A sum of squares for a Heisenberg magnet on a graph of five sites and seven bonds

Site i has spin sᵢ and spin vector Sᵢ (ħ = 1). Enclose the lowest eigenvalue E₀ of
  (a) H = 2S₁·S₂ + 2S₁·S₃ + 3S₂·S₃ + 2S₂·S₄ + 2S₂·S₅ + 2S₃·S₄ + 2S₃·S₅, with all spins 1/2
  (b) H = 5S₁·S₂ + 2S₁·S₃ + 2S₂·S₃ + 2S₂·S₄ + 5S₂·S₅ + 2S₃·S₄ + 2S₃·S₅, with all spins 1/2

Bounds are rounded outwards (lower ones down, upper ones up). Percentages come from the rounded numbers as printed.

(a) The aim is to write the energy as a constant plus squares A†A, whose means cannot be negative. Write [i j] for 4Sᵢ·Sⱼ. For spins ½, [i j]² = 3 − 2[i j] and [i j][j k] + [j k][i j] = 2[i k]. H is unchanged by the site permutations (1 4 5), (1 4) and (2 3). Average the ground state over the group that these generate, and write ≃ between operators that then have equal means. Let K = 4H ≃ 12[1 2] + 3[2 3], and take
  A₁ = 4 + [1 3] + [2 3] + [3 4] + [3 5]
    A₁² = 28 + 6[1 3] + 6[2 3] + 6[3 4] + 6[3 5] + 2[1 2] + 2[1 4] + 2[1 5] + 2[2 4] + 2[2 5] + 2[4 5] ≃ 28 + 24[1 2] + 6[2 3] + 6[1 4]
Let W = A₁², and compare it with the energy term by term:
operator | coefficient in W | in 2K
[1 2] | 24 | 24
[2 3] | 6 | 6
[1 4] | 6 | 0
1 | 28 | 0
So 2K ≃ W − 28 − 6[1 4]. As ⟨W⟩ ≥ 0 and each bracket is −3 or 1, 4E₀ ≥ (−28 − 6)/2 = −17.

For an upper bound, take the state with
  S₁ + S₄ + S₅ (spin 3/2) and S₂ + S₃ (spin 1) coupled to spin 1/2 up, with scalar product −5/2 and ⟨S₁ᶻ⟩ = ⟨S₄ᶻ⟩ = ⟨S₅ᶻ⟩ = 5/18, ⟨S₂ᶻ⟩ = ⟨S₃ᶻ⟩ = −1/6
In a group of sites at its largest spin p, Sᵢ acts as sᵢ/p times the group's spin, and an inner bond gives sᵢsⱼ. The moments follow from a rule: if spins p and q are coupled to total spin S with Sᶻ = S, the first has the mean z component [S(S+1) + p(p+1) − q(q+1)]/(2S + 2). This gives ⟨H⟩ = 2·(−5/12) + 2·(−5/12) + 3·(1/4) + 2·(−5/12) + 2·(−5/12) + 2·(−5/12) + 2·(−5/12) = −17/4 = −4.25. The bounds meet, so E₀ = −17/4 = −4.25.

(b) H is unchanged by the site permutation (1 5). Average the ground state over the group that this generates, and write ≃ between operators that then have equal means. Let K = 4H ≃ 10[1 2] + 4[1 3] + 2[2 3] + 2[2 4] + 2[3 4], and take
  A₁ = 3 + [1 3] + 2[2 3] + [3 4] + [3 5]
    A₁² = 30 + 4[1 3] + 4[2 3] + 4[3 4] + 4[3 5] + 4[1 2] + 2[1 4] + 2[1 5] + 4[2 4] + 4[2 5] + 2[4 5] ≃ 30 + 8[1 3] + 4[2 3] + 4[3 4] + 8[1 2] + 4[1 4] + 2[1 5] + 4[2 4]
  A₂ = 4 + [1 2] + [1 4] + [2 5] − [4 5]
    A₂² = 28 + 6[1 2] + 6[1 4] + 6[2 5] − 10[4 5] − 2[1 2][4 5] + 2[1 4][2 5] ≃ 28 + 12[1 2] − 4[1 4]
Let W = A₁² + A₂²:
operator | in W | in 2K
[1 2] | 8 + 12 = 20 | 20
[1 3] | 8 | 8
[2 3] | 4 | 4
[2 4] | 4 | 4
[3 4] | 4 | 4
[1 4] | 4 − 4 = 0 | 0
[1 5] | 2 | 0
1 | 30 + 28 = 58 | 0
So 2K ≃ W − 58 − 2[1 5]. Thus 4E₀ ≥ (−58 − 2)/2 = −30.

For an upper bound, take 3a + 3b − 2c + d, where a = (1,2)(3,4), b = (1,3)(2,5), c = (1,5)(2,4), d = (1,3)(2,4) are products of singlets (↑↓ − ↓↑)/√2, with the free spin up. Between two of them, Sᵢ·Sⱼ is −3/4 or 3/4 times the overlap if their bonds link i to j in an odd or even number of steps, and otherwise 0. So
  ⟨a|H|a⟩ = (3/4)(−5 − 2) = −21/4
  ⟨a|b⟩ = 1/4, ⟨a|H|b⟩ = (3/16)(−5 − 2 + 2 − 2 − 5 − 2 − 2) = −3
  ⟨a|c⟩ = 1/4, ⟨a|H|c⟩ = (3/16)(−5 − 2 + 2 − 2 + 5 − 2 + 2) = −3/8
  ⟨a|d⟩ = 1/2, ⟨a|H|d⟩ = (3/8)(−5 − 2 + 2 − 2 − 2) = −27/8
  ⟨b|H|b⟩ = (3/4)(−2 − 5) = −21/4
  ⟨b|c⟩ = 1/4, ⟨b|H|c⟩ = (3/16)(5 − 2 − 2 − 2 − 5 + 2 + 2) = −3/8
  ⟨b|d⟩ = 1/2, ⟨b|H|d⟩ = (3/8)(−2 − 2 − 5) = −27/8
  ⟨c|H|c⟩ = (3/4)(−2) = −3/2
  ⟨c|d⟩ = 1/2, ⟨c|H|d⟩ = (3/8)(−2 − 2 + 2) = −3/4
  ⟨d|H|d⟩ = (3/4)(−2 − 2) = −3
and ⟨H⟩ = [9·(−21/4) + 18·(−3) − 12·(−3/8) + 6·(−27/8) + 9·(−21/4) − 12·(−3/8) + 6·(−27/8) + 4·(−3/2) − 4·(−3/4) − 3]/[9 + 18·(1/4) − 12·(1/4) + 6·(1/2) + 9 − 12·(1/4) + 6·(1/2) + 4 − 4·(1/2) + 1] = −124/17 ≤ −7.2941.

Hence −7.5 ≤ E₀ ≤ −7.2941, a gap of 2.8% of the trial energy's depth below the spectrum's mean (at 0). Numerically (uncertified) E₀ ≈ −7.2944, so the lower bound has over 99% of the slack.